Grand potential of free fermions on the hyperhoneycomb lattice with two types of bond at T = 1/4

The infinite hyperhoneycomb lattice has sites A, B, C and D in each cell (r₁,r₂,r₃). With a bare letter meaning cell 0, the bonds of type 1 are the translates of A–B, A–B(0,−1,0), C–D and C–D(−1,0,0); those of type 2 are the translates of A–D(0,0,−1) and B–C. Spinless fermions hop with the one-particle matrix h, whose elements are −1 on type 1 and −2 on type 2, with site energies 2 on A and 0 on B, C, D measured from the chemical potential. With Boltzmann's constant 1, bound W = 1/4 − T ln 2 − Ω, where Ω is the grand potential per site.

Bounds are rounded outwards (lower ones down, upper ones up), and the gaps between them come from the printed numbers.

Over h's eigenvalues ε, Ω = ⟨ε⟩/2 − T⟨ln 2cosh(ε/2T)⟩. So W is the mean of g(x) = (1/4) ln cosh(2√x) over the spectrum of x = h². As a sum of T ln(1 + x/ν²) over Matsubara frequencies ν, g has derivatives of alternating sign. The absolute entries of h map the site weights (3, 2, 2, 2) to (14, 10, 8, 10), at most 5 times as much, so x ≤ 25.

Summing the squares in a row of hᵏ gives the diagonal of h²ᵏ.
At A, h²: 2×2² + 2×1² = 10; h⁴: 10² + 4² + 6×2² + 2×1² = 142; h⁶: 32² + 24² + 2×15² + 8×4² + 8×2² + 2×1² = 2212; h⁸: 142² + 72² + 2×44² + 4×34² + 2×28² + 4×8² + 18×4² + 12×2² + 2×1² = 36006.
At B, h²: 2² + 2×1² = 6; h⁴: 6² + 6×2² + 2×1² = 62; h⁶: 16² + 2×15² + 5×4² + 10×2² + 2×1² = 828; h⁸: 62² + 2×44² + 2×34² + 2×26² + 2×20² + 3×8² + 18×4² + 12×2² + 2×1² = 12710.
At C, h²: 2² + 2×1² = 6; h⁴: 6² + 4×2² + 2×1² = 54; h⁶: 16² + 2×11² + 6×4² + 8×2² + 2×1² = 628; h⁸: 54² + 4×34² + 2×16² + 5×8² + 16×4² + 12×2² + 2×1² = 8678.
At D, h²: 2² + 2×1² = 6; h⁴: 6² + 4² + 4×2² + 2×1² = 70; h⁶: 24² + 2×11² + 8² + 4×4² + 8×2² + 2×1² = 980; h⁸: 72² + 70² + 2×34² + 2×26² + 2×16² + 6×8² + 16×4² + 12×2² + 2×1² = 14950.

For k = 0, 1, …, the moments mₖ = ⟨xᵏ⟩ begin 1, 7, 82, 1162, 18086, 297682, 5088484, 89447876. The means of (25 − x)xᵏ begin 18, 93, 888, 10964, 154468, 2353566.

A Gauss, Radau or Lobatto rule replaces the spectrum by a few weighted nodes with the same moments up to order K, fixing none, one or both ends of x's range as nodes. The others are the roots of a polynomial that is orthogonal under the weight which vanishes at those ends. The rule integrates a Hermite interpolant of g, whose remainder has one sign, so rules with a node at 0 give lower bounds and the others upper bounds.
K = 1: Lobatto gives (18/25) g(0) + (7/25) g(25), so W ≥ 0.651.
   Gauss gives g(7), so W ≤ 1.150.
K = 2: Radau gives (33/82) g(0) + (49/82) g(82/7), so W ≥ 0.919.
   Radau gives (108/119) g(31/6) + (11/119) g(25) ≈ 0.8742 + 0.2151, so W ≤ 1.090.
K = 3: Lobatto gives (489/1480) g(0) + 0.63035 g(296/31) + (94/2395) g(25) ≈ 0 + 0.86467 + 0.09132, so W ≥ 0.955.
   Gauss, from the roots of 11x² − 196x + 470, gives 0.6577 g((98 − √4434)/11) + 0.3423 g((98 + √4434)/11) ≈ 0.442 + 0.603, so W ≤ 1.045.
K = 4: Radau, from the roots of 705x² − 15659x + 66404, gives 0.2199 g(0) + 0.5441 g(5.707) + 0.2360 g(16.50) ≈ 0 + 0.556 + 0.438, so W ≥ 0.994.
   Radau, from the roots of 2445x² − 38256x + 77036, gives 0.5917 g(2.374) + 0.3933 g(13.27) + 0.01500 g(25) ≈ 0.354 + 0.648 + 0.035, so W ≤ 1.037.
K = 5: Lobatto, from the roots of 57777x² − 1157373x + 4239572, gives 0.1885 g(0) + 0.52066 g(4.8256) + 0.284112 g(15.2062) + 0.006690 g(25) ≈ 0 + 0.48167 + 0.50472 + 0.01557, so W ≥ 1.001.
   Gauss, from the roots of 14601x³ − 413679x² + 2967700x − 3818584, gives 0.46145 g(1.640) + 0.37864 g(9.029) + 0.15991 g(17.66) ≈ 0.2162 + 0.5033 + 0.3083, so W ≤ 1.028.

Gaps are relative to the last row's midpoint, W ≈ 1.02, and some odd K are skipped.
K | W ≥ | W ≤ | gap/W
6 | 1.010 | 1.026 | 1.6%
7 | 1.0134 | 1.0228 | 0.92%
8 | 1.0164 | 1.0220 | 0.55%
10 | 1.0183 | 1.0207 | 0.24%
12 | 1.01912 | 1.02008 | 0.094%
14 | 1.01940 | 1.01983 | 0.042%
These rules and 14 exact moments took 0.4 s. The high-temperature series begins 7/2 − 82/3 + 18592/45 − 2459696/315 ≈ −7419, with growing terms. At K = 8, knowing only x ≤ 50 gives W ≤ 1.0225, and having no ceiling W ≤ 1.0228, which multiply the gap by 1.1 and 1.1.

The derivatives of ½√x tanh(√x/2T) and of √x alternate too. At K = 14, the first gives the energy −0.9326 ≤ ⟨H − μN⟩ ≤ −0.9304 per site, hence for the entropy s = (⟨H − μN⟩ − Ω)/T, 0.040 ≤ s ≤ 0.051. The second gives −0.9403 ≤ Ω ≤ −0.9344 at T = 0.